Raising a lower bound one Pauli string at a time: 10 electrons in 9 orbitals of isopropylamine with the three bonds at N each 24° out of plane

Isopropylamine (C₃H₉N, SMILES CC(C)N, with its heavy atoms numbered from the left), with the three bonds at N each 24° out of plane. Bond lengths in Å: C2–C3 1.53; C2–N 1.46; N–H12 1.01; N–H13 1.02. We keep 10 electrons in 9 delocalized RHF/6-31G* orbitals, named by their main parts, and freeze the other 24. Filled in the mean field: 1 = σ(C2–N) + σ(N–H13) + σ(N–H12) + sp(N), 2 = σ(C2–N) + σ(C2–C3), 3 = σ(N–H13) − σ(N–H12), 4 = σ(C2–N) − σ(N–H13) − σ(N–H12) − σ(C2–C3), 5 = sp(N). Empty: 6 = σ*(N–H13) + σ*(N–H12) + σ*(C2–C3), 7 = σ*(C2–C3) + σ*(C2–N), 8 = σ*(N–H13) − σ*(N–H12), 9 = σ*(N–H13) + σ*(N–H12) − σ*(C2–C3) + σ*(C2–N).

We keep only the states in which each of the orbital pairs (1, 6), (2, 7), (3, 8) and (4, 9) holds one up and one down electron. Orbital 5 stays full. Each electron is then a qubit, which is 0 in the first orbital of its pair and 1 in the second. Qubits 1, 2, 3 and 4 are the pairs' up electrons, and 5, 6, 7 and 8 their down electrons. Leaving out states can only raise the energy, so a lower bound for these qubits is not one for the whole active space. In Pauli strings, with rounded coefficients in millihartree and without its constant or any very small terms, H is defined as the average of this sum and its image under the exchange of qubits 1 ↔ 5, 2 ↔ 6, 3 ↔ 7 and 4 ↔ 8:
−72 X1 − 1251 Z1 + 7 X2 − 883 Z2 − 41 X3 − 813 Z3 + 61 X4 − 874 Z4 − 27 X1X2 − 11 X1Z2 − 8 Y1Y2 − 3 Z1X2 − 35 Z1Z2 + 13 X1X3 + 22 X1Z3 − 51 Y1Y3 + 13 Z1X3 − 49 Z1Z3 − 13 X1X4 + 26 X1Z4 + 34 Y1Y4 − 12 Z1X4 − 41 Z1Z4 + 64 X1X5 + 48 X1Z5 + 27 Z1Z5 − 27 X1Z6 + 17 Z1X6 − 30 Z1Z6 + 131 X1X7 + 4 X1Z7 + 80 Z1X7 + 7 Z1Z7 − 87 X1X8 + 10 X1Z8 − 41 Z1X8 + 28 Z1Z8 − 5 X2X3 + 3 X2Z3 − 5 Y2Y3 − 32 Z2X3 − 4 Z2Z3 + 17 X2X4 + 3 X2Z4 − 30 Y2Y4 − 40 Z2Z4 + 89 X2X6 − 27 X2Z6 + 27 Z2Z6 + 4 X2X7 + 5 X2Z7 − 43 Z2X7 + 3 Z2Z7 + 94 X2X8 − 4 X2Z8 + 11 Z2X8 − 15 Z2Z8 − 52 X3X4 + 15 X3Z4 + 2 Y3Y4 + 7 Z3X4 + 133 X3X7 − 5 X3Z7 + 9 Z3Z7 − 98 X3X8 + 13 X3Z8 + 5 Z3X8 + 89 X4X8 − 32 X4Z8 + 17 Z4Z8

E₀ is the lowest eigenvalue of this H. Its energy is linear in the moments, the expectation values of Pauli strings. As H is real, we can take the state to be real, so that strings with an odd number of Y's have moment zero. We also average the state over the exchange, so that a string and its image have the same moment. Minimizing ⟨H⟩ over all values of the moments that meet a chosen set of necessary conditions is a semidefinite program, and gives a lower bound (the moment or sum-of-squares hierarchy, or bootstrap).

The conditions that we impose are:
- Box bounds: every moment is within ±1.
- The square O†O has ⟨O†O⟩ ≥ 0 for every real combination O of the operators in a chosen basis, so that their moment matrix ⟨A†B⟩ is positive semidefinite. The basis can hold 1 and any string on one or two qubits, times i if it has an odd number of Y's. Products follow from X² = Y² = Z² = 1, XY = iZ, YZ = iX and ZX = iY. A moment enters the program when it first appears in H or in a condition, so a larger basis can bring new unknowns. So we test a candidate on the known part of its matrix, leaving out the operators whose products with it are new moments.

This H is small enough to diagonalize, so we do that first. To make a trial state, we take the main kets of the exact lowest state, and optimize and round their amplitudes. This trial state, which we don't normalize, gives an upper bound. Its kets give the qubits in order, with Z = 1 on 0 and Z = −1 on 1.
ψ = 500|00000000⟩ − 38|00100010⟩ − 23|00010001⟩ − 22|01000100⟩ − 15|00101000⟩ − 15|10000010⟩ + 13|00010010⟩ + 13|00100001⟩ − 12|10001000⟩ − 12|00010100⟩ − 12|01000001⟩ + 9|00011000⟩ + 9|10000001⟩ − 4|10100000⟩ − 4|01010000⟩ + 4|00110000⟩ − 4|00001010⟩ − 4|00000101⟩ + 4|00000011⟩ + 3|10010000⟩ + 3|00001001⟩ + 2|11000000⟩ + 2|00001100⟩ + 2|01100110⟩ + 2|00110011⟩ + |10101010⟩ − |00111010⟩ + |00110110⟩ + |00111001⟩ + |01010101⟩ − |10100011⟩ + |10010011⟩
Its energy is U ≈ −3948.452, and its correlation energy, counted from its first ket, is 31. By the gap we mean U minus the lower bound, and by a gain or loss a rise or fall of the lower bound. We also use E₀ to judge our progress and decide when to stop.

We start with these operators in the basis:
Basis: 1, X1, Z1, Z2, X3, Z3, X4, Z4, X5, Z5, Z6, X7, Z7, X8, Z8, Z1Z2, Y1Y3, Z1Z3, Y1Y4, Z1Z4, X1X5, X1Z5, Z1X5, X1X7, Z1X7, X1X8, Z1X8, Z2X3, Z2Z4, X2X6, Z2X7, X2X8, X3X4, X3X5, X3Z5, X3Z6, X3X7, X3X8, X4X5, X4Z5, X4X6, X4X7, X4X8, X4Z8, Z4X8, Z5Z6, Y5Y7, Z5Z7, Y5Y8, Z5Z8, Z6X7, Z6Z8, X7X8
The bound is then −4081.5.

At each step we look for single operators or small groups that would rule out the current minimizer, and shortlist them, mainly by cheap estimates that use ψ. We try each candidate by solving again, and keep the one that raises the bound most per operator. Those that we show or work through are picked afterwards: the winner, and a sample that favours large gains and violations. Choices are made before rounding, and ties or very near ties are broken arbitrarily. Gains, losses and computed bounds follow from the rounded gaps, so a very small gain or loss shows as zero. Moments, matrix entries, weights and other diagnostics are each rounded from unrounded values, so they can disagree in the last digits, or show as zero when small. Numbers are computed in floating point unless they are called proved. Proved bounds are rounded outwards, and the windows between them come from the printed numbers, as do percentages. By the minimizer we mean the optimal moments, taken near their analytic centre if they aren't unique.

The dual solution is a certificate: it writes ⟨H⟩ as the bound plus nonnegative terms, such as weighted squares. A term's slack is its value in ψ, so the slacks add up to the gap and show where the bound, or ψ, falls short. In a tight certificate, an operator's square can therefore have a large weight only if the operator nearly annihilates ψ. A certificate's split into squares isn't unique, so squares that we quote in different places can come from different splits.

Step 1. The gap is 133.0. We try 29 candidates, and show 11.
Terms with most slack, taking at most one from each block: 30(1 − ⟨Y2Y4⟩) has 29; 27(1 − ⟨X2Z6⟩) has 27; 17(1 + ⟨Z1X6⟩) has 17.
(a) The minimizer has ⟨Z1X6⟩ = −1 (0.00 in ψ; coefficient 17 in ⟨H⟩, counting every term with this moment), ⟨X2Z6⟩ = 1 (0.00 in ψ; coefficient −27 in ⟨H⟩) and ⟨Z1Z2⟩ = 0.99. For O = X2 + Z5 − Z6,
⟨O†O⟩ = 3 + 2⟨Z1X6⟩ − 2⟨X2Z6⟩ − 2⟨Z1Z2⟩ = 3.00 − 2.00 − 2.00 − 1.98 = −2.98, against 1.0 in ψ.
Adding X2 would bring in 26 new moments, and constrain ⟨X2Z6⟩, ⟨Z1X6⟩, ⟨X2Z7⟩, ⟨X2Z8⟩ and ⟨X2Z3⟩, whose box-bound terms have slack 27 + 17 + 5 + 4 + 3 = 56. It gains 58.0.
(b) For O = Z1 − Z2 + X6,
⟨O†O⟩ = 3 − 2⟨Z1Z2⟩ + 2⟨Z1X6⟩ − 2⟨X2Z6⟩ = 3.00 − 1.98 − 2.00 − 2.00 = −2.98, against 1.0 in ψ.
Adding X6 would bring in 26 new moments, and constrain ⟨X2Z6⟩, ⟨Z1X6⟩, ⟨X2Z7⟩, ⟨X2Z8⟩ and ⟨X2Z3⟩, whose box-bound terms have slack 27 + 17 + 5 + 4 + 3 = 56. It gains 58.0.
Gains from other candidates: Z1X6 → 54.4; X2Z5 → 54.4; iY2Z5 and iY4Z5 → 45.4; X2Z6 → 48.9; Z4X6 → 46.9; X5X6 → 25.8; X6X7 → 42.8; X6X8 → 44.4; Y6Y8 → 32.2.
We keep X2.

Step 2. The gap is 75.0. We try 30 candidates, and show 8.
(a) The minimizer has ⟨Y2Y4⟩ = 1 (0.02 in ψ; coefficient −30 in ⟨H⟩) and ⟨Z2Z6⟩ = 1.00. For O = Z6 − 0.7 Z2 + 0.7 iX6Y8,
⟨O†O⟩ = 1.98 − 1.4⟨Z2Z6⟩ − 1.4⟨Y2Y4⟩ = 1.98 − 1.40 − 1.40 = −0.82, against 0.56 in ψ.
Adding iX6Y8 would bring in 9 new moments, and constrain ⟨Y2Y4⟩, whose box-bound term has slack 29. It gains 30.4.
(b) The minimizer has ⟨Y1Y2⟩ = 1 (−0.01 in ψ; coefficient −8 in ⟨H⟩) and ⟨Y1Y4⟩ = −0.03. For O = Y2Y4 − 0.7 Y1Y4 − 0.7,
⟨O†O⟩ = 1.98 − 1.4⟨Y1Y2⟩ − 1.4⟨Y2Y4⟩ + 0.98⟨Y1Y4⟩ = 1.98 − 1.40 − 1.40 − 0.03 = −0.85, against 1.9 in ψ.
Adding Y2Y4 would bring in 33 new moments, and constrain ⟨Y2Y4⟩ and ⟨Y1Y2⟩, whose box-bound terms have slack 29 + 8 = 37. It gains 32.1.
Gains from other candidates: iY1X2 → 24.8; Y1Y2 → 30.4; iZ1Y2 → 21.0; Y5Y6 → 30.4; Y6Y8 → 32.1; iX7Y8 → 2.7.
We keep Y2Y4.

If a square averages to −v at the minimizer, forcing it up to zero should raise the bound by about kv²/2, where k is its stiffness. A new operator often gains more than that, since it allows other squares too. One extra solve gives the stiffness of every square: 1/k = gᵀ(∇²Φ)⁻¹g, where g is the gradient of that average with respect to the independent moments, and Φ = −μ Σ log det is the interior-point solver's barrier, summed over the blocks and scalar inequalities, at the central path's point with μ = gap/200. These estimates can be a poor guide, so we leave them out at steps where box bounds account for much of the gap.

Step 3. The gap is 42.9. We try 29 candidates, and show 13.
Terms with most slack: the square of Z6 − 0.83 Z2 − 0.82 Z5 − 0.71 X2 + … with weight 15 has 14; 5.0(1 − ⟨Y2Y3⟩) has 5.
(a) The minimizer has ⟨Y1Y2⟩ = 0.99 (−0.01 in ψ; coefficient −8 in ⟨H⟩), ⟨X1X2⟩ = 0.98 (0.01 in ψ; coefficient −27 in ⟨H⟩) and ⟨Z1Z2⟩ = 0.99. For O = Y1Y2 + Z1Z2 − 1,
⟨O†O⟩ = 3 − 2⟨X1X2⟩ − 2⟨Y1Y2⟩ − 2⟨Z1Z2⟩ = 3.00 − 1.96 − 1.98 − 1.98 = −2.92, against 1.0 in ψ.
Adding Y1Y2 would bring in 32 new moments, and give the enlarged matrix the lowest eigenvalue −1.2, whose eigenvector's square has stiffness 70, which suggests a gain of 50, except that a gain can't exceed the gap. It gains 27.6.
(b) For O = X1X2 + Z1Z2 − 1,
⟨O†O⟩ = 3 − 2⟨Y1Y2⟩ − 2⟨X1X2⟩ − 2⟨Z1Z2⟩ = 3.00 − 1.98 − 1.96 − 1.98 = −2.92, against 1.0 in ψ.
Adding X1X2 would bring in 27 new moments, and give eigenvalue −1.2 and stiffness 76, so we expect 55, except that a gain can't exceed the gap. It gains 26.0.
Gains from other candidates: iY1X2 → 26.0; Y1Y8 → 18.4; iX2Y3 → 5.0; iX2Y4 → 6.2; iY2X8 and iY3X8 → 24.1; iY2Z8 and iY3Z8 → 24.1; Y3Y4 → 6.8; iX4Y6 and iX4Y7 → 24.1; X5X6 → 26.2; iX5Y6 → 25.8; Y5Y6 → 27.6.
We keep Y1Y2.

Step 4. The gap is 15.28. We try 30 candidates, and show 11.
Terms with most slack: the square of Z1Z2 − 0.66 Z1 − 0.42 X1 + 0.41 X1Z5 + … with weight 56 has 6.3.
(a) The minimizer has ⟨Y2Y3⟩ = 0.79 (0.00 in ψ; coefficient −5 in ⟨H⟩) and ⟨Z1Z3⟩ = 0.98. For O = Y1Y3 + 0.8 X1X3 − 0.6 Y1Y2,
⟨O†O⟩ = 2 − 1.6⟨Z1Z3⟩ − 1.2⟨Y2Y3⟩ = 2.00 − 1.57 − 0.95 = −0.52, against 0.43 in ψ.
Adding X1X3 would bring in 16 new moments, and give eigenvalue −0.54 and stiffness 7.4, so we expect 1.1. It gains 6.52.
(b) The minimizer has ⟨Z3⟩ = 0.98, ⟨Z1Z6⟩ = 0.99 and ⟨Z1X6X7⟩ = 0.06. For O = X2Z3 − Z2X3 − 0.7 X2 + 0.7 X3Z5,
⟨O†O⟩ = 2.98 − 2⟨Y2Y3⟩ − 1.4⟨Z3⟩ − 1.4⟨Z1Z6⟩ − 0.98⟨Z1X6X7⟩ = 2.98 − 1.58 − 1.37 − 1.39 − 0.06 = −1.42, against 0.22 in ψ.
Adding X2Z3 would bring in 32 new moments, and give eigenvalue −0.58 and stiffness 28, so we expect 4.7. It gains 2.71.
Gains from other candidates: X1X2 → 4.92; iX1Y2 → 1.17; iZ1Y6 and Z4X6 → 1.79; iY2Z3 → 4.58; iZ2Y3 → 3.64; iX2Y6 → 2.11; Z2X6 and iZ5Y6 → 1.92; iY6X7 → 2.39; iY6Z7 → 2.07.
We keep X1X3. To see why X1X3 and Y1Y3 go together, note that X1X3|00000000⟩ = −Y1Y3|00000000⟩. So this ket of ψ is annihilated by X1X3 + Y1Y3. Its square averages to 0.037 in ψ, against 1.0 for X1X3 alone. The new certificate has X1X3 in the square of X1X3 + 0.95 Y1Y3 + 0.84 Z1Z3 + 0.16 X1X7 + …, with weight 84, and its cross terms with X1X3 supply 27 of the coefficient 133 of ⟨X3X7⟩ in ⟨H⟩.

Step 5. The gap is 8.76. We try 29 candidates, and show 8.
Terms with most slack: the square of Z6 − 0.64 Z5 − 0.22 X7 − 0.22 Z7 + … with weight 77 has 2.9.
(a) The minimizer has ⟨X1X6X7⟩ = −0.36 (0.00 in ψ; coefficient 0 in ⟨H⟩), ⟨X1X2X8⟩ = −0.28 (0.00 in ψ; coefficient 0 in ⟨H⟩), ⟨Z2⟩ = 0.99 and ⟨X1X3X5X8⟩ = −0.18. For O = X2 + 0.9 iY2 + 0.4 X3X5 + 0.3 X1X8,
⟨O†O⟩ = 2.06 − 1.8⟨Z2⟩ + 0.8⟨X1X6X7⟩ + 0.6⟨X1X2X8⟩ + 0.24⟨X1X3X5X8⟩ = 2.06 − 1.78 − 0.29 − 0.17 − 0.04 = −0.22, against 0.27 in ψ.
Adding iY2 would give eigenvalue −0.32 and stiffness 20, so we expect 1.0. It gains 3.30.
(b) The minimizer has ⟨X3X4X7Z8⟩ = −0.43 (0.00 in ψ; coefficient 0 in ⟨H⟩) and ⟨Z3⟩ = 0.98. For O = X3X7 + 0.9 iY3X7 + 0.4 X4Z8,
⟨O†O⟩ = 1.97 − 1.8⟨Z3⟩ + 0.8⟨X3X4X7Z8⟩ = 1.970 − 1.764 − 0.344 = −0.138, against 0.20 in ψ.
Adding iY3X7 would bring in 4 new moments, and give eigenvalue −0.43 and stiffness 2.3, so we expect 0.21. It gains 0.81.
Gains from other candidates: iY1 → 2.77; iZ1Y2 → 3.04; iY1Z8 → 1.69; iY2Z3 → 2.56; iY2Z4 → 2.84; iX3Y7 → 0.88.
We keep iY2. Note that iY2|00000000⟩ = −X2|00000000⟩. So this ket of ψ is annihilated by iY2 + X2. Its square averages to 0.010 in ψ, against 1.0 for iY2 alone. The new certificate has iY2 in the square of X2 + iY2 − 0.22 Z6 − 0.17 Z1 + …, with weight 58.

Step 6. The gap is 5.46. We try 29 candidates, and show 12.
Terms with most slack: the square of X2 + iY2 − 0.32 Z4 + 0.73 + … with weight 47 has 1.2.
(a) The minimizer has ⟨Z1X2X5X8⟩ = −0.31 (0.00 in ψ; coefficient 0 in ⟨H⟩), ⟨X1Y2Y4Z5⟩ = 0.29 (0.00 in ψ; coefficient 0 in ⟨H⟩) and ⟨Z1Z5⟩ = 0.99. For O = X1Z5 + 0.9 iY1 − 0.3 Y2Y4 + 0.3 X4X6,
⟨O†O⟩ = 1.99 − 1.8⟨Z1Z5⟩ − 0.6⟨X1Y2Y4Z5⟩ + 0.6⟨Z1X2X5X8⟩ = 1.990 − 1.782 − 0.174 − 0.186 = −0.152, against 0.20 in ψ.
Adding iY1 would give eigenvalue −0.29 and stiffness 9.3, so we expect 0.39. It gains 2.83.
(b) The minimizer has ⟨X3X4X7Z8⟩ = −0.46 (0.00 in ψ; coefficient 0 in ⟨H⟩) and ⟨Z4Z8⟩ = 0.99. For O = Z4X8 + 0.9 iY8 + 0.4 X3X7,
⟨O†O⟩ = 1.97 − 1.8⟨Z4Z8⟩ + 0.8⟨X3X4X7Z8⟩ = 1.970 − 1.782 − 0.368 = −0.180, against 0.18 in ψ.
Adding iY8 would bring in the new moment ⟨Y2Y8⟩, and give eigenvalue −0.33 and stiffness 5.0, so we expect 0.27. It gains 1.12.
Gains from other candidates: iY7 → 1.01; iX1Y2 and iY4X5 → 1.34; iY1Z2 → 2.41; iZ1Y2 → 0.12; iX1Y4 → 0.26; X1Z4 → 1.16; iZ1Y4 → 1.01; iY2Z4 → 0.19; Y4Y5 → 1.12; iY5X8 → 0.26.
We keep iY1. Note that iY1|00000000⟩ = −X1|00000000⟩. So this ket of ψ is annihilated by iY1 + X1. Its square averages to 0.008 in ψ, against 1.0 for iY1 alone. The new certificate has iY1 in the square of X1 + 0.95 iY1 − 0.29 Z1 + 0.06 Z1X5 + …, with weight 169, and its cross terms with iY1 supply 21 of the coefficient 64 of ⟨X1X5⟩ in ⟨H⟩.

Step 7. The gap is 2.632. We try 29 candidates, and show 9.
The off-diagonal moments that lower the minimizer's energy most, relative to ψ, are ⟨X3X7⟩ = −0.157 (−0.149 in ψ; coefficient 133 in ⟨H⟩), ⟨X2X6⟩ = −0.097 (−0.087 in ψ; coefficient 89 in ⟨H⟩) and ⟨X2X4⟩ = −0.06 (−0.01 in ψ; coefficient 17 in ⟨H⟩).
add | lowest eigenvector of the enlarged matrix | eigenvalue −v | eigenvector's square in ψ | k | kv²/2 | gain
iY3 | 0.7 iY3 + 0.4 X4X7 + 0.4 X7X8 + 0.2 X3 + … | −0.42 | 0.35 | 3.0 | 0.26 | 0.967
iY7 | 0.6 iY7 + 0.4 X3X8 + 0.3 X3X4 + 0.2 X7 + … | −0.46 | 0.42 | 2.2 | 0.23 | 1.021
iZ1Y7 | 0.7 iZ1Y7 + 0.4 X3X8 + 0.4 X3X4 + 0.3 Z2X7 + … | −0.38 | 0.31 | 3.9 | 0.28 | 0.800
iZ2Y7 | 0.7 iZ2Y7 + 0.4 X3X8 + 0.3 X3X4 + 0.3 Z2X7 + … | −0.38 | 0.31 | 4.1 | 0.30 | 0.737
Y2Y8, Y4Y8 | 0.5 X2X8 + 0.5 Y2Y8 + 0.5 X4X8 + 0.5 Y4Y8 + … | −0.011 | 0.014 | 1100 | 0.067 | 0.179
iZ3Y8 | 0.6 iZ3Y8 + 0.3 X8 + 0.3 Z1X8 + 0.3 Z8 + … | −0.11 | 0.057 | 51 | 0.31 | 0.474
iX5Y6, Y5Y6 | 0.7 Y5Y6 − 0.5 iX5Y6 − 0.4 X4X7 − 0.1 X4X8 + … | −0.29 | 0.35 | 0.61 | 0.026 | 0.066
iZ5Y7 | 0.6 iZ5Y7 + 0.4 X3X8 + 0.4 X3X4 + 0.2 X7 + … | −0.45 | 0.43 | 2.3 | 0.23 | 0.712
iZ7Y8 | 0.5 X8 + 0.5 iZ7Y8 + 0.3 Z5Z8 + 0.3 Z8 + … | −0.12 | 0.043 | 48 | 0.35 | 0.496
We keep iY7. Note that iY7|00000000⟩ = −X7|00000000⟩. So this ket of ψ is annihilated by iY7 + X7. Its square averages to 0.030 in ψ, against 1.0 for iY7 alone. The new certificate has iY7 in the square of X7 + 0.96 iY7 + 0.15 X3 + 0.09 Z1 + …, with weight 317.

Step 8. The gap is 1.611. We try 29 candidates, and show 11.
Terms with most slack: the square of X2 + 0.99 iY2 + 0.51 Z2Z4 − 0.94 + … with weight 30 has 0.48.
(a) The minimizer has ⟨Y1X2Y4X8⟩ = −0.53 (0.00 in ψ; coefficient 0 in ⟨H⟩) and ⟨Z4⟩ = 0.99. For O = Y5Y8 − 0.9 iY5X8 + 0.5 X4X6,
⟨O†O⟩ = 2.06 − 1.8⟨Z4⟩ + ⟨Y1X2Y4X8⟩ = 2.06 − 1.78 − 0.53 = −0.25, against 0.27 in ψ.
Adding iY5X8 would bring in 4 new moments, and give eigenvalue −0.34 and stiffness 0.60, so we expect 0.035. It gains 0.095.
(b) The minimizer has ⟨X2X4Z8⟩ = −0.070 (−0.02 in ψ; coefficient 0 in ⟨H⟩), ⟨Z2⟩ = 0.9939, ⟨X2X6⟩ = −0.094 and ⟨X2Z4X8⟩ = −0.05. For O = X2 + iY2 + 0.1 X6 + 0.08 X4Z8,
⟨O†O⟩ = 2.0164 − 2⟨Z2⟩ + 0.2⟨X2X6⟩ + 0.16⟨X2X4Z8⟩ + 0.016⟨X2Z4X8⟩ = 2.0164 − 1.9878 − 0.0188 − 0.0112 − 0.0008 = −0.0022, against 0.0061 in ψ.
Adding X6 would bring in the new moments ⟨X1X3X6⟩, ⟨Y1Y2X6⟩ and ⟨Y2Y4X6⟩, and give eigenvalue −0.0070 and stiffness 4300, so we expect 0.11. It gains 0.711.
Gains from other candidates: iY3 → 0.212; iY1X4 → 0.098; X2Z3 → 0.170; iY2Z3 → 0.151; iZ2Y3 → 0.202; iY2X6 → 0.377; iZ2Y8 → 0.107; iX5Y8 → 0.085; X6Z8 → 0.065.
We keep X6. The new certificate has X6 in the square of X2 + 0.99 iY2 + 0.09 X6 + 0.08 Z2 + …, with weight 213, and its cross terms with X6 supply 39 of the coefficient 89 of ⟨X2X6⟩ in ⟨H⟩.

Step 9. The gap is 0.900. We try 29 candidates, and show 11.
(a) The minimizer has ⟨Y1Y2Y5Y7⟩ = −0.48 (0.00 in ψ; coefficient 0 in ⟨H⟩) and ⟨Z2⟩ = 0.99. For O = Y1Y2 − 0.9 iY1X2 + 0.4 Y5Y7,
⟨O†O⟩ = 1.97 − 1.8⟨Z2⟩ + 0.8⟨Y1Y2Y5Y7⟩ = 1.97 − 1.78 − 0.38 = −0.19, against 0.18 in ψ.
Adding iY1X2 would bring in 5 new moments, and give eigenvalue −0.34 and stiffness 0.22, so we expect 0.013. It gains 0.050.
(b) The minimizer has ⟨Y2Y3⟩ = 0.045 (0.00 in ψ; coefficient −5 in ⟨H⟩), ⟨Z2⟩ = 0.994, ⟨Z3⟩ = 0.985 and ⟨X2X3⟩ = 0.002. For O = X2 + iY2 − 0.8 Z2X3 − 0.8 iZ2Y3,
⟨O†O⟩ = 3.28 − 2⟨Z2⟩ − 1.6⟨Y2Y3⟩ − 1.6⟨X2X3⟩ − 1.28⟨Z3⟩ = 3.280 − 1.988 − 0.072 − 0.003 − 1.261 = −0.044, against 0.034 in ψ.
Adding iZ2Y3 would bring in 10 new moments, and give eigenvalue −0.027 and stiffness 670, so we expect 0.24. It gains 0.180.
Gains from other candidates: iY3 → 0.161; iX1Y2 → 0.047; iY1X2, iY4X6 and iY4X8 → 0.166; iY1X4 → 0.097; iY1Z6 → 0.051; iZ1Y8 and iZ4Y5 → 0.080; iX4Y8, iY5X6 and Y5Y6 → 0.126; iX5Y8 → 0.082; iY6Z7 → 0.163.
We keep iZ2Y3. Note that iZ2Y3|00000000⟩ = −Z2X3|00000000⟩. So this ket of ψ is annihilated by iZ2Y3 + Z2X3. Its square averages to 0.030 in ψ, against 1.0 for iZ2Y3 alone. The new certificate has iZ2Y3 in the square of X1 + 0.99 iY1 + 0.35 iZ2Y3 + 0.35 Z2X3 + …, with weight 30.

Step 10. The gap is 0.720. We try 29 candidates, and show 7.
Terms with most slack: the square of X7 + 0.96 iY7 + 0.5 Z1 − 1.26 + … with weight 189 has 0.18.
Off the diagonal, the energy is lowered most by ⟨X2X8⟩ = −0.0491 (−0.0459 in ψ; coefficient 94 in ⟨H⟩), ⟨X1Z5⟩ = −0.006 (0.000 in ψ; coefficient 48 in ⟨H⟩) and ⟨Z1X8⟩ = 0.005 (0.000 in ψ; coefficient −41 in ⟨H⟩).
add | eigenvector | −v | in ψ | k | kv²/2 | gain
iY8 | 0.6 iY8 + 0.3 X8 + 0.3 Z7 + 0.3 Z1X8 + … | −0.014 | 0.011 | 170 | 0.017 | 0.101
iX1Y4 | 0.7 Y1Y4 − 0.5 iX1Y4 + 0.3 Y5Y8 + 0.3 X2X8 + … | −0.34 | 0.29 | 0.50 | 0.029 | 0.085
iY1X4 | 0.6 Y1Y4 − 0.5 iY1X4 + 0.3 iY2 + 0.3 Y5Y8 + … | −0.43 | 0.21 | 0.54 | 0.050 | 0.104
iZ2Y5 | 0.5 iZ2Y5 + 0.5 X4Z5 + 0.3 X5 − 0.3 X4 + … | −0.017 | 0.0062 | 140 | 0.020 | 0.034
iY2X6 | 0.6 X2X6 + 0.5 iY2X6 − 0.3 Y5Y8 − 0.3 Y1Y4 + … | −0.24 | 0.27 | 0.65 | 0.019 | 0.070
iX4Y6 | 0.7 X4X6 + 0.5 iX4Y6 + 0.3 Y1Y2 + 0.2 Y5Y8 + … | −0.27 | 0.25 | 0.32 | 0.012 | 0.063
iY5X8 | 0.7 Y5Y8 − 0.5 iY5X8 + 0.3 Y1Y4 + 0.2 X4X6 + … | −0.35 | 0.31 | 0.43 | 0.026 | 0.096
We keep iY1X4. The new certificate has iY1X4 in the square of Z4 − 0.51 Y1Y4 + 0.49 iY1X4 − 1.35 + …, with weight 23.

Step 11. The gap is 0.616. We try 29 candidates, and show 10.
add | eigenvector | −v | in ψ | k | kv²/2 | gain
iY4 | 0.6 iY4 + 0.3 Z6X7 + 0.3 X4 + 0.3 Z3 + … | −0.014 | 0.0035 | 170 | 0.017 | 0.098
iY8 | 0.6 iY8 + 0.3 Z2X3 + 0.3 X8 + 0.3 Z7 + … | −0.014 | 0.0038 | 180 | 0.018 | 0.084
iX1Y2 | 0.7 Y1Y2 − 0.6 iX1Y2 + 0.2 Y5Y7 + 0.2 X4X6 + … | −0.22 | 0.20 | 0.13 | 0.003 | 0.014
iY1X2 | 0.7 Y1Y2 − 0.6 iY1X2 + 0.2 Y5Y7 + 0.2 X4X6 + … | −0.23 | 0.20 | 0.13 | 0.003 | 0.021
iX1Y4 | 0.6 iX1Y4 + 0.4 X2 + 0.4 iY2 − 0.3 Y1Y4 + … | −0.0032 | 0.0013 | 570 | 0.003 | 0.015
iY4Z5 | 0.6 iY4Z5 − 0.4 iY2 − 0.4 X2 + 0.3 X4Z5 + … | −0.025 | 0.0023 | 70 | 0.022 | 0.058
iY4Z6 | 0.6 iY4Z6 − 0.4 iY2 − 0.4 X2 + 0.3 Z6X7 + … | −0.018 | 0.0064 | 210 | 0.034 | 0.055
iY4Z8 | 0.6 iY4Z8 − 0.4 iY2 − 0.4 X2 + 0.3 X4Z8 + … | −0.021 | 0.0031 | 68 | 0.015 | 0.049
iZ5Y8 | 0.6 iZ5Y8 + 0.4 Z2X3 + 0.3 Z7 + 0.3 X8 + … | −0.013 | 0.0058 | 160 | 0.014 | 0.047
iZ6Y8 | 0.6 iZ6Y8 + 0.3 Z2X3 + 0.3 Z1X8 + 0.3 Z7 + … | −0.014 | 0.0081 | 150 | 0.015 | 0.039
We keep iY4. The new certificate has iY4 in the square of X4 + 0.91 iY4 + 0.04 Z4X8 + 0.13 + …, with weight 271, and its cross terms with iY4 supply 22 of the coefficient 89 of ⟨X4X8⟩ in ⟨H⟩.

Step 12. The gap is 0.518. We try 29 candidates, and show 10.
Terms with most slack: the square of X1 + 0.98 X7 + 0.91 iY1 + 0.89 iY7 + … with weight 135 has 0.16.
Off the diagonal, the energy is lowered most by ⟨X2X8⟩ = −0.0492 (−0.0459 in ψ; coefficient 94 in ⟨H⟩), ⟨X1Z5⟩ = −0.006 (0.000 in ψ; coefficient 48 in ⟨H⟩) and ⟨Z1X8⟩ = 0.005 (0.000 in ψ; coefficient −41 in ⟨H⟩).
add | eigenvector | −v | in ψ | k | kv²/2 | gain
iY8 | 0.6 iY8 + 0.6 iY4 + 0.2 X8 + 0.2 Z4X8 + … | −0.0090 | 0.0022 | 790 | 0.032 | 0.026
iX1Y2 | 0.7 Y1Y2 − 0.6 iX1Y2 + 0.3 X4X6 − 0.2 X4X8 + … | −0.23 | 0.21 | 0.12 | 0.003 | 0.013
iY1Z6 | 0.6 iY1Z6 + 0.5 Z1X8 − 0.3 X8 + 0.3 iY2 + … | −0.020 | 0.0066 | 71 | 0.014 | 0.022
iZ2Y5 | 0.6 X4Z5 + 0.6 iZ2Y5 − 0.3 X4 + 0.3 X5 + … | −0.016 | 0.0062 | 110 | 0.014 | 0.016
iY2X6 | 0.6 iY2X6 + 0.5 iY1X4 + 0.5 X2X6 − 0.4 Y1Y4 + … | −0.26 | 0.039 | 0.18 | 0.006 | 0.027
iX2Y8, iY5X6, Y5Y6 | 0.6 Y5Y6 + 0.5 X2X8 − 0.4 iY5X6 + 0.4 iX2Y8 + … | −0.34 | 0.11 | 0.11 | 0.006 | 0.057
iY2X8 | 0.6 iY2X8 − 0.5 iY1X4 + 0.5 X2X8 + 0.4 Y1Y4 + … | −0.25 | 0.036 | 0.24 | 0.008 | 0.053
iX4Y6 | 0.7 X4X6 + 0.6 iX4Y6 + 0.3 Y1Y2 + 0.1 X1X8 + … | −0.17 | 0.20 | 0.18 | 0.003 | 0.048
iY4X6 | 0.7 X4X6 + 0.6 iY4X6 + 0.3 Y1Y2 + 0.1 X1X8 + … | −0.17 | 0.20 | 0.18 | 0.003 | 0.054
Z6X8 | 0.6 Z6X8 + 0.5 iY1 + 0.3 X1 + 0.3 X3Z5 + … | −0.024 | 0.0046 | 42 | 0.012 | 0.048
We keep iY4X6. The new certificate has iY4X6 in the square of Z2 + 0.78 Z8 + 0.24 iY4X6 − 1.5 + …, with weight 7.3.

Step 13. The gap is 0.464. We try 29 candidates, and show 6.
add | eigenvector | −v | in ψ | k | kv²/2 | gain
iY8 | 0.6 iY8 + 0.6 iY4 + 0.3 X8 + 0.3 X4 + … | −0.0075 | 0.0013 | 620 | 0.017 | 0.015
iX1Y2 | 0.7 Y1Y2 − 0.6 iX1Y2 + 0.3 X4X5 − 0.2 X4X7 + … | −0.17 | 0.16 | 0.12 | 0.002 | 0.007
Y2Y6 | 0.5 Y2Y6 + 0.5 X2X6 − 0.5 iY4X6 − 0.4 X4X6 + … | −0.0076 | 0.0013 | 290 | 0.008 | 0.004
X3Z7 | 0.6 X3Z7 + 0.5 iY1 − 0.4 iY4 + 0.3 X1Z5 + … | −0.015 | 0.0033 | 94 | 0.011 | 0.040
iY4Z8 | 0.6 iY4Z8 − 0.5 iY2 − 0.5 X2 + 0.2 X4Z8 + … | −0.021 | 0.0014 | 64 | 0.014 | 0.015
X5X6, iX5Y6 | 0.5 Z4 + 0.5 X5X6 + 0.5 iX5Y6 − 0.3 X1Z5 + … | −0.025 | 0.0056 | 10 | 0.003 | 0.008
We keep X3Z7. The new certificate has X3Z7 in the square of X7 + 0.99 iY7 + 0.12 X3Z7 + 0.06 Z1Z3 + …, with weight 290, and its cross terms with X3Z7 supply 67 of the coefficient 133 of ⟨X3X7⟩ in ⟨H⟩.

Step 14. The gap is 0.424. We try 29 candidates, and show 9.
add | eigenvector | −v | in ψ | k | kv²/2 | gain
iY8 | 0.6 iY8 + 0.5 iY4 + 0.4 X3Z7 + 0.3 X8 + … | −0.011 | 0.0026 | 300 | 0.018 | 0.023
iX1Y2 | 0.7 Y1Y2 − 0.6 iX1Y2 + 0.2 X7X8 − 0.2 X4X7 + … | −0.14 | 0.15 | 0.13 | 0.001 | 0.006
iY1X2 | 0.7 Y1Y2 − 0.6 iY1X2 + 0.2 X7X8 − 0.2 X4X7 + … | −0.15 | 0.15 | 0.14 | 0.002 | 0.008
iX2Y4 | 0.7 Y2Y4 − 0.6 iX2Y4 + 0.2 X3X8 − 0.2 X3X7 + … | −0.13 | 0.11 | 0.47 | 0.004 | 0.037
iY3X7 | 0.6 X3X7 + 0.6 iY3X7 − 0.4 iY1X4 + 0.3 Y1Y4 + … | −0.11 | 0.051 | 0.90 | 0.005 | 0.021
iY3X8 | 0.7 X3X8 + 0.6 iY3X8 + 0.2 Y2Y4 − 0.2 iY1X4 + … | −0.13 | 0.12 | 0.43 | 0.004 | 0.022
iY4Z8 | 0.6 iY4Z8 − 0.5 iY2 − 0.5 X2 + 0.2 X4Z8 + … | −0.022 | 0.0014 | 70 | 0.017 | 0.018
iZ4Y8 | 0.6 iZ4Y8 + 0.5 iY4 + 0.4 Z4X8 + 0.3 X3Z7 + … | −0.0079 | 0.0017 | 420 | 0.013 | 0.020
Z7X8 | 0.5 Z7X8 − 0.4 iY4 − 0.4 X4 − 0.3 X4Z5 + … | −0.021 | 0.010 | 39 | 0.009 | 0.011
We keep iX2Y4.

With 14 operators added, the bound is −3948.839 and the gap is 0.387. We stop here, because little is left to gain in this way.

The sum-of-squares certificate for the conditions that we chose, rounded to rational numbers and verified in exact arithmetic, proves E₀ ≥ −3948.840. These are some of its main squares:
weight | operator | slack
463 | X1 + 0.98 iY1 + 0.27 Z1 − 0.28 + … | 0.086
351 | X7 + 0.98 iY7 − 0.1 X4 + 0.1 X3Z7 + … | 0.069
305 | X4 + 0.97 iY4 − 0.35 Z4 + 0.36 + … | 0.056
279 | X2 + iY2 + 0.09 X6 + 0.06 X8 + … | 0.050
116 | Z2 + 0.27 Z1 − 0.17 X1X3 − 1.38 + … | 0.026
84 | Z4 − 0.3 Z1 − 0.1 X4X8 − 0.81 + … | 0.020

With the trial state, we have proved −3948.840 ≤ E₀ ≤ −3948.452, a window of 0.388, or 1.3% of ψ's correlation energy. Our earlier diagonalization gave E₀ ≈ −3948.705, so the lower bound is off by 0.135 and the upper by 0.253.